Free energy of a lattice gas with plaquette interactions

Each site of the infinite square lattice is empty (0) or occupied (1). Every 2×2 block has Boltzmann weight 2 with no particle or four particles; 1 with one particle, just a diagonal pair or three particles; and is otherwise forbidden. Bound κ = lim Z^(1/N), where Z sums these weights on a rectangle of N sites with free boundaries. The free energy per site is −kT ln κ.

Bounds are rounded outwards (lower ones down, upper ones up), and the gaps between them come from the printed numbers.

Let λₙ and μₙ be the growth factors of Z per row on an open strip and on a cylinder, with rows of n sites. Building Z column by column instead uses a matrix S that is symmetric, because the weights are mirror symmetric. Rayleigh's principle for S, with half of a strip as trial vector, gives κ^(n−m) ≥ λₙ/λₘ for odd m < n, and tr Sⁿ gives κⁿ ≤ μₙ for even n (Calkin–Wilf).

Each growth factor is the top eigenvalue of a transfer matrix T. Rows equivalent under spatial symmetry or exchanging 0 with 1 form one class. Entry (i, j) sums the weights of all rows of class j that can follow one of class i. Rows that are forbidden, or that nothing can follow, are left out.

Strip of 1, on 0 alone: λ₁ = 2.
Strip of 2, on 00, 01: T = [2 2; 2 1], so λ₂ = (3 + √17)/2 ≈ 3.5616.
Cylinder of 2, joined both ways round, on 00, 01: T = [4 2; 2 1], so μ₂ = 5.
Strip of 3, on 000, 001, 010: T = [4 4 2; 2 2 1; 2 2 1], so λ₃ = 7.
Cylinder of 3, on 000, 001: T = [8 6; 2 2], so μ₃ = 5 + √21 ≈ 9.5826.
Strip of 4, on 0000, 0001, 0010, 0011, 0101, 0110: T = [8 8 4 0 2 2; 4 2 4 2 1 0; 2 4 1 0 1 1; 0 4 0 0 1 2; 2 2 2 1 1 0; 2 0 2 2 0 0] maps (43, 21, 14, 8, 12, 9) to (610, 298, 205, 114, 176, 130), so 610/43 ≤ λ₄ ≤ 176/12. Numerically, λ₄ ≈ 14.269.
Cylinder of 4, on 0000, 0001, 0011, 0101: T = [16 16 0 2; 4 6 0 1; 0 0 2 0; 2 4 0 1] has the characteristic factor x² − 21x + 4, so μ₄ = (21 + 5√17)/2 ≈ 20.808.
Strip of 5, on 00000, 00001, 00010, 00011, 00100, 00101, 00110, 01001, 01010, 01110: T = [16 16 8 0 4 4 0 4 2 4; 8 4 6 4 2 2 2 2 1 0; 4 6 2 2 2 3 0 1 1 2; 0 4 2 4 0 2 2 2 1 2; 4 4 4 0 0 0 0 2 1 2; 2 2 3 2 0 1 1 1 1 1; 0 2 0 2 0 1 2 1 0 0; 2 2 1 2 1 1 1 1 0 0; 2 2 2 2 1 2 0 0 1 1; 4 0 4 4 2 2 0 0 1 0] maps (232, 108, 75, 35, 63, 39, 13, 33, 38, 54) to (6872, 3212, 2218, 1038, 1872, 1152, 384, 973, 1133, 1610), so 973/33 ≤ λ₅ ≤ 1133/38. Numerically, λ₅ ≈ 29.650.
Cylinder of 6, on 000000, 000001, 000011, 000101, 000111, 001001, 001011, 010101: T = [64 96 0 24 0 12 0 2; 16 28 0 10 4 4 0 1; 0 0 12 0 0 0 6 0; 4 10 0 7 4 1 0 1; 0 8 0 8 8 2 0 1; 4 8 0 2 2 2 0 0; 0 0 6 0 0 0 3 0; 2 6 0 6 3 0 0 1] has the characteristic factor x² − 95x + 225, so μ₆ = (95 + 25√13)/2 ≈ 92.569.

Each eigenvalue lies between a Rayleigh quotient and the largest ratio (Tv)ᵢ/vᵢ of a positive vector (Collatz–Wielandt), and what follows uses those enclosures unrounded, or the exact values. The table skips some odd n, takes the best m, and gives the least gap so far in ln κ over the estimated entropy, Δ ≈ 0.22 per site.
n | m | κ ≥ | κ ≤ | gap/Δ | time
2 | 1 | 1.7807 | 2.2361 | 104% | <0.01 s
3 | 1 | 1.8708 | – | 81% | <0.01 s
4 | 3 | 2.0384 | 2.1358 | 21% | <0.01 s
5 | 3 | 2.0580 | – | 17% | <0.01 s
6 | 5 | 2.0999 | 2.1269 | 5.8% | <0.01 s
8 | 7 | 2.1185 | 2.1257 | 1.5% | <0.01 s
10 | 9 | 2.1237 | 2.1256 | 0.41% | 0.01 s
12 | 11 | 2.12502 | 2.12548 | 0.098% | 0.03 s
14 | 13 | 2.12535 | 2.12547 | 0.026% | 0.1 s
16 | 15 | 2.125438 | 2.125467 | 0.0062% | 0.6 s

Parity matters here: μ₃^(1/3) = 2.1240 is below κ.

Altogether 0.753977 ≤ ln κ ≤ 0.753992. With all weights raised to the powers 1 ∓ 0.01, μ₁₆ gives κ ≤ 2.114098 and κ ≤ 2.136972. As ln κ is convex in that power, chords to κ ≥ 2.125438 bound its slope, the mean log weight per site: 0.5349 ≤ ⟨ln w⟩ ≤ 0.5412. So the entropy has 0.2127 ≤ ln κ − ⟨ln w⟩ ≤ 0.2191.